Casimir bounds for spins 2 on an 11-site fragment of the honeycomb lattice

All 11 sites have spin s = 2. H = Σ J Sᵢ·Sⱼ over 11 bonds:
J = 4 on 6–8, 7–9, 9–10, 9–11
J = 2 on 5–7, 6–7
J = −1 on 1–2, 1–4, 2–5, 3–4, 4–6
Bound E₀, the lowest of its 4.9×10⁷ energies, by splitting H into solvable pieces.

Bounds are rounded outwards (lower ones down, upper ones up). Gaps, the slack and its shares come from the printed numbers.

If H is a sum of pieces, E₀ is at least the sum of their lowest eigenvalues. S(A) sums the spins on the sites A, so S(A)² = Σ s(s+1) + 2Σ Sᵢ·Sⱼ. Two such spins of sizes a and b, coupled to c (written a ⊗ b → c), have S(A)·S(B) = [c(c+1) − a(a+1) − b(b+1)]/2. Images are under (10 11).

Minimizing each bond, E₀ ≥ −5×2×2 − 2×2×2×(2 + 1) − 4×4×2×(2 + 1) = −140. That would need S₇·S(5,6,9) = −3×6 = −18, below its minimum −14.

A star is a site with some of its neighbours. A linear program shares the couplings among stars:
  4 S₉·S(7,10,11) ≥ −4×2×(6 + 1) = −56
  2 S₆·S(7,8) ≥ −2×2×(4 + 1) = −20
  −S₁·S₂ ≥ −2×2 = −4
  −S₁·S₄ ≥ −2×2 = −4
  −S₂·S₅ ≥ −2×2 = −4
  −S₃·S₄ ≥ −2×2 = −4
  −S₄·S₆ ≥ −2×2 = −4
  2 S₅·S₇ ≥ −2×2×(2 + 1) = −12
  2 S₆·S₈ ≥ −2×2×(2 + 1) = −12
Pairs in several pieces get their full J: 2×2 = 4 on 6–8. So E₀ ≥ −56 − 20 − 4 − 4 − 4 − 4 − 4 − 12 − 12 = −120.

Any state's mean energy bounds E₀ from above. A collinear state with 7, 8, 10, 11 down satisfies every bond and gives −4×16 − 2×8 − 5×4 = −100. In a coupled state Sᵢ acts as gᵢS(A) (projection theorem), with g = 1 at first. Joining A to B adds the energy K times the product S(A)·S(B), where K = Σ J gᵢgⱼ over the bonds between them:
  Align S(1,2,3,4) to 8: g = 1/4, inner bonds −3×1×4 = −12.
  Align S(5,9) to 4: g = 1/2.
  Align S(7,10,11) to 6: g = 1/3.
  S(5,9) with S(7,10,11), 4 ⊗ 6 → 2: product (6 − 20 − 42)/2 = −28, K = 2×(1/3)×(1/2) + 3×4×(1/3)×(1/2) = 7/3, energy −196/3; g scales by (20 − 28)/6 = −4/3 and 7/3.
  S(5,7,9,10,11) with S₈, 2 ⊗ 2 → 4: product (20 − 6 − 6)/2 = 4, K = 0, energy 0; g scales by 1/2 and 1/2.
  S(5,7…11) with S₆, 4 ⊗ 2 → 2: product (6 − 20 − 6)/2 = −10, K = 2×(7/18) + 4×(1/2) = 25/9, energy −250/9; g scales by (20 − 10)/6 = 5/3 and −2/3.
  S(1,2,3,4) with S(5…11), 8 ⊗ 2 → 6: product (42 − 72 − 6)/2 = −18, K = −1×(−5/9)×(1/4) − 1×(−2/3)×(1/4) = 11/36, energy −5.5.
So E₀ ≤ −12 − 196/3 − 250/9 − 5.5 = −1991/18, with S = 6.

method | certified E₀ | relative gap to −113.83
11 bonds | ≥ −140.00 | 23%
+ 19 stars | ≥ −120.00 | 5.4%
+ mixtures of S(A)², S(B)², S(A)·S(B) on pairs, ≤ 6 connected sites, stars or bicliques (0.5 s) | ≥ −120.00 | 5.4%
SDP, ⟨O†O⟩ ≥ 0 for O linear in the spins (46 moments, <0.1 s) | ≥ −150.01 | 32%
SDP, O quadratic (1172 moments, 1 s) | ≥ −114.02 | 0.17%
collinear | ≤ −100.00 | 12%
coupled | ≤ −110.61 | 2.8%
matrix-product state (80 multiplets kept, S = 6, 2 s) | ≤ −113.83 | 0

Uncertified ⟨Sᵢ·Sⱼ⟩, averaged over images, in the matrix-product state (coupled state in brackets): 3.99 (4.00) on 1–2, 3.98 (4.00) on 1–4, 3.84 (2.50) on 2–5, 3.97 (4.00) on 3–4, 3.47 (3.00) on 4–6, −4.76 (−4.67) on 5–7, −3.98 (−3.89) on 6–7, −5.38 (−5.00) on 6–8, −4.39 (−4.67) on 7–9, −4.75 (−4.67) on 9–10. The last split's slack, −113.83 + 120 = 6.17, divides among its pieces by how far their means in that state (from unrounded correlations) exceed their minima:
piece | mean | minimum | share with images
2 S₅·S₇ | −9.53 | −12 | 40%
2 S₆·S(7,8) | −18.71 | −20 | 21%
2 S₆·S₈ | −10.76 | −12 | 20%
−S₄·S₆ | −3.47 | −4 | 9%
4 S₉·S(7,10,11) | −55.57 | −56 | 7%
−S₂·S₅ | −3.84 | −4 | 3%
−S₃·S₄ | −3.972 | −4 | <0.5%
−S₁·S₄ | −3.985 | −4 | <0.5%
−S₁·S₂ | −3.989 | −4 | <0.5%